Casimir bounds for Cr₁₄ as a 14-site fragment of the square lattice

All 14 sites are Cr³⁺ (s = 3/2). H = Σ J Sᵢ·Sⱼ over 17 bonds (model values, cm⁻¹):
J = 20 on 1–2, 2–5, 3–4, 3–6, 4–5, 4–7, 5–8, 6–7, 7–8, 7–10, 8–9, 8–11, 9–12, 10–11, 10–13, 11–12, 13–14
Bound E₀, the lowest of its 2.7×10⁸ energies, by splitting H into solvable pieces.

Bounds are rounded outwards (lower ones down, upper ones up). Gaps, the slack and its shares come from the printed numbers.

If H is a sum of pieces, E₀ is at least the sum of their lowest eigenvalues. S(A) sums the spins on the sites A, so S(A)² = Σ s(s+1) + 2Σ Sᵢ·Sⱼ. Two such spins of sizes a and b, coupled to c (written a ⊗ b → c), have S(A)·S(B) = [c(c+1) − a(a+1) − b(b+1)]/2. Images are under (1 14)(2 13)(3 12)(4 11)(5 10)(6 9)(7 8).

Minimizing each bond, E₀ ≥ −17×20×(3/2)×(3/2 + 1) = −1275. That would need S₇·S(4,6,8,10) = −4×3.75 = −15, below its minimum −10.5.

A star is a site with some of its neighbours. A linear program shares the couplings among stars:
  10 S₇·S(4,6,8,10) ≥ −10×(3/2)×(6 + 1) = −105; likewise S₈·S(5,7,9,11)
  10 S₄·S(3,5,7) ≥ −10×(3/2)×(9/2 + 1) = −82.5; likewise S₁₁·S(8,10,12)
  20 S₂·S(1,5) ≥ −20×(3/2)×(3 + 1) = −120; likewise S₁₃·S(10,14)
  10 S₃·S(4,6) ≥ −10×(3/2)×(3 + 1) = −60; likewise S₁₂·S(9,11)
  10 S₅·S(4,8) ≥ −10×(3/2)×(3 + 1) = −60; likewise S₁₀·S(7,11)
  10 S₆·S(3,7) ≥ −10×(3/2)×(3 + 1) = −60; likewise S₉·S(8,12)
Pairs in several pieces get their full J: 2×10 = 20 on 3–4, 3–6, 4–5, 4–7, 5–8, 6–7, 7–8 (and pairs equivalent by symmetry). So E₀ ≥ −2×105 − 2×82.5 − 2×120 − 2×60 − 2×60 − 2×60 = −975. Bicliques such as S(3,7)·S(4,6) gain nothing.

Any state's mean energy bounds E₀ from above. A collinear state with 2, 4, 6, 8, 10, 12, 14 down satisfies every bond and gives −17×45 = −765. In a coupled state Sᵢ acts as gᵢS(A) (projection theorem), with g = 1 at first. Joining A to B adds the energy K times the product S(A)·S(B), where K = Σ J gᵢgⱼ over the bonds between them:
  Align S(1,5) to 3: g = 1/2.
  Align S(4,6) to 3: g = 1/2.
  Align S(9,11) to 3: g = 1/2.
  Align S(10,14) to 3: g = 1/2.
  S(10,14) with S₁₃, 3 ⊗ 3/2 → 3/2: product (3.75 − 12 − 3.75)/2 = −6, K = 2×20×(1/2) = 20, energy −120; g scales by (12 − 6)/3.75 = 8/5 and −3/5.
  S₃ with S(4,6), 3/2 ⊗ 3 → 3/2: product (3.75 − 3.75 − 12)/2 = −6, K = 2×20×(1/2) = 20, energy −120; g scales by (3.75 − 6)/3.75 = −3/5 and 8/5.
  S(1,5) with S₂, 3 ⊗ 3/2 → 3/2: product (3.75 − 12 − 3.75)/2 = −6, K = 2×20×(1/2) = 20, energy −120; g scales by (12 − 6)/3.75 = 8/5 and −3/5.
  S₈ with S(10,13,14), 3/2 ⊗ 3/2 → 3: product (12 − 3.75 − 3.75)/2 = 2.25, K = 0, energy 0; g scales by 1/2 and 1/2.
  S(1,2,5) with S₇, 3/2 ⊗ 3/2 → 3: product (12 − 3.75 − 3.75)/2 = 2.25, K = 0, energy 0; g scales by 1/2 and 1/2.
  S(1,2,5,7) with S(3,4,6), 3 ⊗ 3/2 → 3/2: product (3.75 − 12 − 3.75)/2 = −6, K = 20×(2/5)×(4/5) + 2×20×(1/2)×(4/5) = 22.4, energy −134.4; g scales by (12 − 6)/3.75 = 8/5 and −3/5.
  S(1…7) with S(8,10,13,14), 3/2 ⊗ 3 → 3/2: product (3.75 − 3.75 − 12)/2 = −6, K = 20×(1/2)×(16/25) + 20×(1/2)×(4/5) + 20×(2/5)×(4/5) = 20.8, energy −124.8; g scales by (3.75 − 6)/3.75 = −3/5 and 8/5.
  S(1…8,10,13,14) with S₁₂, 3/2 ⊗ 3/2 → 3: product (12 − 3.75 − 3.75)/2 = 2.25, K = 0, energy 0; g scales by 1/2 and 1/2.
  S(1…8,10,12,13,14) with S(9,11), 3 ⊗ 3 → 0: product (0 − 12 − 12)/2 = −12, K = 2×20×(2/5)×(1/2) + 20×(8/25)×(1/2) + 2×20×(1/2)×(1/2) = 21.2, energy −254.4.
So E₀ ≤ −3×120 − 134.4 − 124.8 − 254.4 = −873.6, with S = 0.

method | certified E₀ | relative gap to −919.29
17 bonds | ≥ −1275.00 | 39%
+ 44 stars | ≥ −975.00 | 6.1%
+ 4 bicliques | ≥ −975.00 | 6.1%
+ mixtures of S(A)², S(B)², S(A)·S(B) on pairs, ≤ 6 connected sites, stars or bicliques (0.6 s) | ≥ −975.00 | 6.1%
SDP, ⟨O†O⟩ ≥ 0 for O linear in the spins (49 moments, <0.1 s) | ≥ −1275.01 | 39%
SDP, O quadratic (2177 moments, 5 s) | ≥ −923.49 | 0.46%
collinear | ≤ −765.00 | 17%
coupled | ≤ −873.60 | 5.0%
matrix-product state (80 multiplets kept, S = 0, 1 s) | ≤ −919.29 | 0

Uncertified ⟨Sᵢ·Sⱼ⟩, averaged over images, in the matrix-product state (coupled state in brackets): −3.26 (−3.00) on 1–2, −2.52 (−3.00) on 2–5, −2.74 (−3.00) on 3–4, −3.03 (−3.00) on 3–6, −2.62 (−1.92) on 4–5, −2.52 (−2.40) on 4–7, −2.48 (−1.92) on 5–8, −2.62 (−2.40) on 6–7, −2.40 (−2.40) on 7–8. The last split's slack, −919.29 + 975 = 55.71, divides among its pieces by how far their means in that state (from unrounded correlations) exceed their minima:
piece | mean | minimum | share with images
10 S₅·S(4,8) | −51.0 | −60 | 32%
10 S₇·S(4,6,8,10) | −100.2 | −105 | 17%
20 S₂·S(1,5) | −115.5 | −120 | 16%
10 S₄·S(3,5,7) | −78.8 | −82.5 | 13%
10 S₆·S(3,7) | −56.5 | −60 | 13%
10 S₃·S(4,6) | −57.7 | −60 | 8%
Rounding makes the shares total 99%.